Two-electron density-matrix bounds for ArN⁺, (8e, 6o)

The bond length is set to 1.80 Å. H is the Coulomb Hamiltonian of 8 electrons in the 6 natural orbitals of a ¹A₂ CASSCF/cc-pVDZ solution, with 8 inner orbitals (6 a₁, 1 b₁, 1 b₂) kept full. This finite model is defined by its integrals in double precision, and its lower bounds say nothing about the continuum.

Orbitals (C2v labels; main atomic weights):
1 (b₁), 2 (b₂): Ar 3pπ
3 (a₁): σ; Ar 3p 58%, N 2p 28%
4 (b₁), 5 (b₂): N 2pπ
6 (a₁): σ*; N 2p 67%, Ar 3p 25%

The determinant Φ with occupations |222200⟩ lies at −580.5912 hartree. E is H's lowest singlet eigenvalue, in millihartree (mEh) from there, and −E will be called the correlation energy. How closely does each positivity condition bound E, and what does it forbid?

Energy bounds are rounded outwards (lower ones down, upper ones up). The gaps and percentages that follow come from the printed numbers.

⟨H⟩ is linear in the one- and two-electron density matrices (the moments), so its minimum under conditions that every state obeys is a lower bound, here certified in interval arithmetic. The minimizing moments are called the optimum. With annihilators a, occupations n = a†a and their total N, ⟨B†B⟩ ≥ 0 for any linear combination B of monomials aa (D), a†a† (Q) or a†a (G). For aaa (T1) or a†aa (T2), the three-electron terms cancel in ⟨B†B + BB†⟩ ≥ 0. The moments are spin-invariant, and obey the sum rules ⟨X(N − 8)⟩ = ⟨XS_z⟩ = 0 for X = 1 or a†a. So the 8 electrons form 10 singlet and 18 triplet pairs, and the 4 holes 3 and 3. The 120 distinct moments fill blocks of these sizes.
operators | A₁ | A₂ | B₁ | B₂
D, Q, spin 0 | 9 | 4 | 4 | 4
D, Q, spin 1 | 3 | 4 | 4 | 4
G, spin 0 | 12 | 8 | 8 | 8
G, spin 1 | 12 | 8 | 8 | 8
T1, spin 1/2 | 18 | 16 | 18 | 18
T1, spin 3/2 | 4 | 8 | 4 | 4
T2, spin 1/2 | 56 | 48 | 56 | 56
T2, spin 3/2 | 22 | 24 | 22 | 22

Full CI (24 ¹A₂ functions) gives a state Ψ with the leading weights |222110⟩ 0.967, |220112⟩ 0.024, |121211⟩ 0.0034, |211121⟩ 0.0034, |120212⟩ 0.00049, |210122⟩ 0.00049 and occupations 1.995, 1.995, 1.943, 1.004, 1.004, 0.058. By symmetry Φ has no weight in it, so the correlation energy here includes a change of configuration. Another singlet has practically the same energy, so an optimum may resemble a mixture of states more than Ψ. Ψ proves E ≤ −68.1912 and is numerically exact, so a lower bound's gap to that is its own slack.

In the ladder, Pauli caps each spin orbital at one electron. An eigenvalue is the least value of a condition's mean square over B with coefficients of norm 1, and the last column has those below −10⁻⁵ of the next two conditions, at each optimum.
conditions | E ≥ | gap | gap over −E | seconds | eigenvalues
D | −3368 | 3299.8088 | 4839% | 0.05 | Q −3.0, G −8.4
D+Pauli | −3362 | 3293.8088 | 4830% | 0.05 | Q −1.0, G −5.1
DQ | −122.8 | 54.6088 | 80% | 0.07 | G −0.24, T1 −0.074
DG | −86.52 | 18.3288 | 27% | 0.1 | Q −0.13, T1 −0.13
DQG | −68.545 | 0.3538 | 0.52% | 0.2 | T1 −0.0013, T2 −0.0019
DQG+T1 | −68.453 | 0.2618 | 0.38% | 0.3 | T2 −0.00078
DQG+T2 | −68.2184 | 0.0272 | 0.040% | 0.6 | –
DQG+T1+T2 | −68.2184 | 0.0272 | 0.040% | 0.7 | –

D alone lets orbital 3 [σ] hold 2.09 electrons, and Pauli closes 0.2% of the D gap.

The D+Pauli optimum violates Q, for example on orbital 1 [Ar 3pπ]. For B = a†₁↑a†₁↓, B†B = (1−n₁↑)(1−n₁↓) = 1 − n₁↑ − n₁↓ + n₁↑n₁↓ has the rounded mean 0.000 in Ψ, but −0.972 in that optimum. In all, Q closes 98% of the D+Pauli gap. Imposing this inequality alone gives E ≥ −3210, or 4.7% of the gain from Q.

The DQ optimum violates G, for example on orbital 6 [σ*]. For B = a†₆↑a₆↓, B†B = (1−n₆↑)n₆↓ = n₆↓ − n₆↑n₆↓ has the mean 0.003 in Ψ, but −0.026 in that optimum. In all, G closes 99.4% of the DQ gap. Imposing this inequality alone gives E ≥ −120.1, or 5.0% of the gain from G.

The DG optimum violates Q, for example on orbitals 3 [σ] and 4, 5 [N 2pπ]. Take B₁ = a†₅↑a†₅↓, B₂ = a†₄↑a†₄↓ and B₃ = a†₃↑a†₃↓.
rounded mean of | Ψ | DG
B₁†B₁ = (1−n₅↑)(1−n₅↓) = 1 − n₅↑ − n₅↓ + n₅↑n₅↓ | 0.000 | 0.227
B₂†B₂ = (1−n₄↑)(1−n₄↓) = 1 − n₄↑ − n₄↓ + n₄↑n₄↓ | 0.000 | 0.227
B₃†B₃ = (1−n₃↑)(1−n₃↓) = 1 − n₃↑ − n₃↓ + n₃↑n₃↓ | 0.025 | 0.021
B₁†B₂ = a₅↓a₅↑a†₄↑a†₄↓ = a†₄↑a†₄↓a₅↓a₅↑ | 0.000 | −0.233
B₁†B₃ = a₅↓a₅↑a†₃↑a†₃↓ = a†₃↑a†₃↓a₅↓a₅↑ | 0.000 | −0.076
B₂†B₃ = a₄↓a₄↑a†₃↑a†₃↓ = a†₃↑a†₃↓a₄↓a₄↑ | 0.000 | −0.076
For B = B₁ + B₂ + B₃, the last column gives ⟨B†B⟩ = 0.227 + 0.227 + 0.021 − 2×0.233 − 2×0.076 − 2×0.076 = −0.295, against 0.025 in Ψ. In all, Q closes 98% of the DG gap. Imposing this 3×3 block alone gives E ≥ −81.76, or 26% of the gain from Q. All of Q on these 3 orbitals gives E ≥ −81.76, or 26% of that gain.

The DQG optimum violates T1, for example on orbitals 3 [σ], 4, 5 [N 2pπ] and 6 [σ*]. Take B₁ = a₅↓a₅↑a₃↑, B₂ = a₄↓a₄↑a₃↑ and B₃ = a₆↑a₃↓a₃↑ (braces are anticommutators).
rounded mean of | Ψ | DQG
{B₁†, B₁} = n₃↑n₅↑n₅↓ + (1−n₃↑)(1−n₅↑)(1−n₅↓) = 1 − n₃↑ − n₅↑ − n₅↓ + n₃↑n₅↑ + n₃↑n₅↓ + n₅↑n₅↓ | 0.00213 | 0.25063
{B₂†, B₂} = n₃↑n₄↑n₄↓ + (1−n₃↑)(1−n₄↑)(1−n₄↓) | 0.00213 | 0.25063
{B₃†, B₃} = n₃↑n₃↓n₆↑ + (1−n₃↑)(1−n₃↓)(1−n₆↑) | 0.00035 | 0.00023
{B₁†, B₂} = [n₃↑ + (1−n₃↑)]a†₅↑a†₅↓a₄↓a₄↑ = a†₅↑a†₅↓a₄↓a₄↑ | 0.00000 | −0.24771
{B₁†, B₃} = [n₃↑ + (1−n₃↑)]a†₅↑a†₅↓a₆↑a₃↓ = a†₅↑a†₅↓a₆↑a₃↓ | −0.00030 | −0.00099
{B₂†, B₃} = [n₃↑ + (1−n₃↑)]a†₄↑a†₄↓a₆↑a₃↓ = a†₄↑a†₄↓a₆↑a₃↓ | −0.00030 | −0.00099
For B = B₁ + B₂ + 3B₃, the last column gives ⟨B†B + BB†⟩ = 0.25063 + 0.25063 + 9×0.00023 − 2×0.24771 − 6×0.00099 − 6×0.00099 = −0.00397, against 0.00381 in Ψ. In all, T1 closes 26% of the DQG gap. Imposing this 3×3 block alone gives E ≥ −68.538, or 7.6% of the gain from T1. All of T1 on these 4 orbitals gives E ≥ −68.530, or 16% of that gain.

The DQG optimum violates T2, for example on orbitals 3 [σ] and 6 [σ*]. For B = a†₆↓a₆↑a₃↑, {B†, B} = n₃↑n₆↑(1−n₆↓) + (1−n₃↑)(1−n₆↑)n₆↓ = n₆↓ + n₃↑n₆↑ − n₃↑n₆↓ − n₆↑n₆↓ has the mean 0.00003 in Ψ, but −0.00013 in that optimum. In all, T2 closes 92% of the DQG gap. Imposing this inequality alone gives E ≥ −68.529, or 4.9% of the gain from T2. All of T2 on these 2 orbitals gives E ≥ −68.529, or 4.9% of that gain.

The DQG+T1 optimum violates T2, for example on orbitals 1, 2 [Ar 3pπ], 3 [σ] and 6 [σ*]. Take B₁ = a†₂↓a₃↑a₂↑, B₂ = a†₁↓a₃↑a₁↑ and B₃ = a†₆↓a₆↑a₃↑.
rounded mean of | Ψ | DQG+T1
{B₁†, B₁} = n₂↑(1−n₂↓)n₃↑ + (1−n₂↑)n₂↓(1−n₃↑) = n₂↓ − n₂↑n₂↓ + n₂↑n₃↑ − n₂↓n₃↑ | 0.002067 | 0.001857
{B₂†, B₂} = n₁↑(1−n₁↓)n₃↑ + (1−n₁↑)n₁↓(1−n₃↑) | 0.002067 | 0.001857
{B₃†, B₃} = n₃↑n₆↑(1−n₆↓) + (1−n₃↑)(1−n₆↑)n₆↓ | 0.000026 | 0.000016
{B₁†, B₂} = [n₃↑ + (1−n₃↑)]a†₁↓a†₂↑a₂↓a₁↑ = a†₁↓a†₂↑a₂↓a₁↑ | −0.000243 | −0.000219
{B₁†, B₃} = −[n₃↑ + (1−n₃↑)]a†₂↑a†₆↓a₆↑a₂↓ = −a†₂↑a†₆↓a₆↑a₂↓ | −0.000141 | −0.000184
{B₂†, B₃} = −[n₃↑ + (1−n₃↑)]a†₁↑a†₆↓a₆↑a₁↓ = −a†₁↑a†₆↓a₆↑a₁↓ | −0.000141 | −0.000184
For B = B₁ + B₂ + 6B₃, the last column gives ⟨B†B + BB†⟩ = 0.001857 + 0.001857 + 36×0.000016 − 2×0.000219 − 12×0.000184 − 12×0.000184 = −0.000564, against 0.001200 in Ψ. In all, T2 closes 90% of the DQG+T1 gap. Imposing this 3×3 block alone gives E ≥ −68.449, or 1.7% of the gain from T2. All of T2 on these 4 orbitals gives E ≥ −68.445, or 3.4% of that gain.

The optima's moments, here and above, are uncertified. In this selection, n with no arrow counts both spins, and S is an orbital's spin.
rounded mean of | Ψ | DQG+T1+T2 | DQG+T1 | DQG | DQ
n₁, n₂ | 1.995 | 1.995 | 1.995 | 1.995 | 1.891
n₃ | 1.943 | 1.943 | 1.943 | 1.943 | 1.880
n₄, n₅ | 1.004 | 1.004 | 1.004 | 1.005 | 1.109
n₆ | 0.058 | 0.058 | 0.058 | 0.058 | 0.120
a†₆↑a†₆↓a₃↓a₃↑ | −0.152 | −0.152 | −0.154 | −0.154 | −0.264
a†₆↑a†₆↓a₁↓a₁↑ | −0.011 | −0.011 | −0.012 | −0.012 | −0.022
S₄·S₅ | −0.744 | −0.372 | −0.372 | −0.371 | −0.301
S₃·S₆ | −0.005 | −0.005 | −0.005 | −0.005 | 0.000

So −68.2184 ≤ E ≤ −68.1912.